Three lower bounds compared for a quadratic-plus-quartic potential in three dimensions

(a) A particle in three dimensions has H = −∇² + V with V = 4r⁴ − r²/4 (ħ²/2m = 1). E₀ is its lowest energy with angular momentum ℓ = 1. Bound E₀ by a solvable potential, by a factorization and by Temple's inequality.
(b) As in (a), with V = 4r⁴ − 9r².

Bounds are rounded outwards (lower ones down, upper ones up), and energy variances are rounded up. Gaps, percentages and ratios of misses come from the rounded numbers as printed.

(a) Writing ψ = rYf(r), with Y a spherical harmonic, makes f a radial function in 5 dimensions, with ∇²f = f″ + 4f′/r and weight r⁴.

The harmonic potential V₀ = 25r²/4 has levels eₙ = (5/2)(4n + 5). Since
  V − V₀ + 169/64 = 4r⁴ − 13r²/2 + 169/64 = 4(r² − 13/16)² ≥ 0
min–max gives E₀ ≥ 25/2 − 169/64 = 631/64.

For real W(r), integrating ‖f′ + Wf‖² by parts gives H = A†A + U, with A = d/dr + W and U = V + div W − W², where div W = W′ + 4W/r (it is enough to treat f that vanish near r = 0). As A†A ≥ 0, E₀ ≥ inf U, and a number lies under U if the difference can be written with no negative term. With W = br² + a, U = (4 − b²)r⁴ − (2ab + 1/4)r² + 6br − a² + 4a/r, and inf U is largest near a = 0.945 and b = 1.96. For W = 31r²/16 + 1,
  div W = 93r/8 + 4/r and W² = 961r⁴/256 + 31r²/8 + 1
  U = 63r⁴/256 − 33r²/8 + 93r/8 − 1 + 4/r
  r(U − 107/10) = 63r⁵/256 − 33r³/8 + 93r²/8 − 117r/10 + 4 = (r − 1)²[(63/256)r(r − 3/2)² + (315/256)(r − 269/168)² + 23475/114688] + (r − 4/5)² + 7r/1280 + 1/1600 ≥ 0
so E₀ ≥ 107/10 = 10.7.

Let E₁ be the next level in this sector. The harmonic potential V₀ = 9r² has levels eₙ = 3(4n + 5). Since
  V − V₀ + 43/8 = 4r⁴ − 37r²/4 + 43/8 = 4(r² − 37/32)² + 7/256 ≥ 0
min–max gives E₁ ≥ 27 − 43/8 = 173/8. If E₁ ≥ ρ, then (H − E₀)(H − ρ) ≥ 0, so a state of mean energy η < ρ and variance σ² gives Temple's bounds η − σ²/(ρ − η) ≤ E₀ ≤ η.

For f = φ = e^(−3r²/2), (H − 15)f = (4r⁴ − 37r²/4)φ. Averaging over the normalized φ², ⟨rⁿ⁺²⟩/⟨rⁿ⟩ = (n + 5)/6, so ⟨r²⟩ = 5/6, ⟨r⁴⟩ = 35/36, ⟨r⁶⟩ = 35/24 and ⟨r⁸⟩ = 385/144. Then
  (f, (H − 15)f) = ⟨4r⁴ − 37r²/4⟩ = 35/9 − 185/24 = −275/72
  ‖(H − 15)f‖² = ⟨16r⁸ − 74r⁶ + 1369r⁴/16⟩ = 385/9 − 1295/12 + 47915/576 = 1155/64
so η = 15 − 275/72 = 805/72 and σ² = 1155/64 − (275/72)² = 8965/2592. Thus E₀ ≥ 805/72 − (8965/2592)/(173/8 − 805/72) = 32635/3008 > 10.84.

So 10.84 ≤ E₀ ≤ 11.19, a gap of 3.2% of the height above the bottom of the well (11.1). Numerically (uncertified) E₀ ≈ 11.073. On the same scale the lower bounds 9.85, 10.70 and 10.84 miss it by 11%, 3.4% and 2.1%, and the upper by 1.1%. Here Temple's inequality comes 0.373/0.233 ≈ 1.6 times closer than the factorization.

(b) The harmonic potential V₀ = 4r² has levels eₙ = 2(4n + 5). Since
  V − V₀ + 53/5 = 4r⁴ − 13r² + 53/5 = 4(r² − 13/8)² + 3/80 ≥ 0
min–max gives E₀ ≥ 10 − 53/5 = −3/5.

With W = kr² + br + a/r, U = (4 − k²)r⁴ − 2bkr³ − (b² + 9)r² + (6k − 2ak)r + 5b − 2ab + (3a − a²)/r², and inf U is largest near a = 0.118, b = −0.658 and k = 2.00. For W = 2r² − 2r/3 + 1/(8r),
  div W = 12r − 10/3 + 3/(8r²) and W² = 4r⁴ − 8r³/3 + 4r²/9 + r/2 − 1/6 + 1/(64r²)
  U = 8r³/3 − 85r²/9 + 23r/2 − 19/6 + 23/(64r²)
  r²(U − 47/25) = 8r⁵/3 − 85r⁴/9 + 23r³/2 − 757r²/150 + 23/64 = (r − 5/4)²[(8/3)r(r − 2/3)² + (7/9)(r − 43/84)² + 701/81000] + (1681/31500)(r − 235/328)² ≥ 0
so E₀ ≥ 47/25 = 1.88.

With the same comparison to V₀ = 4r², min–max gives E₁ ≥ 18 − 53/5 = 37/5.

For f = (1 + 2r²)φ with φ = e^(−3r²/2), (H − 2)f = (8r⁶ − 32r⁴ + 32r² − 7)φ. Averaging over the normalized φ², ⟨rⁿ⁺²⟩/⟨rⁿ⟩ = (n + 5)/6, so ⟨r²⟩ = 5/6, ⟨r⁴⟩ = 35/36, ⟨r⁶⟩ = 35/24, ⟨r⁸⟩ = 385/144, ⟨r¹⁰⟩ = 5005/864 and ⟨r¹²⟩ = 25025/1728. Then
  ‖f‖² = ⟨4r⁴ + 4r² + 1⟩ = 35/9 + 10/3 + 1 = 74/9
  (f, (H − 2)f) = ⟨16r⁸ − 56r⁶ + 32r⁴ + 18r² − 7⟩ = 385/9 − 245/3 + 280/9 + 15 − 7 = 2/9
  ‖(H − 2)f‖² = ⟨64r¹² − 512r¹⁰ + 1536r⁸ − 2160r⁶ + 1472r⁴ − 448r² + 49⟩ = 25025/27 − 80080/27 + 12320/3 − 3150 + 12880/9 − 1120/3 + 49 = 658/27
so η = 2 + (2/9)/(74/9) = 75/37 and σ² = (658/27)/(74/9) − (1/37)² < 2.97. Thus E₀ ≥ 75/37 − 2.97/(37/5 − 75/37) > 1.474.

So 1.880 ≤ E₀ ≤ 2.028, a gap of 2.1% of the height above the bottom of the well (7.01). Numerically (uncertified) E₀ ≈ 1.9508. On the same scale the lower bounds −0.600, 1.880 and 1.474 miss it by 36%, 1.0% and 6.8%, and the upper by 1.1%. Here the factorization comes 0.4768/0.0708 ≈ 6.7 times closer than Temple's inequality.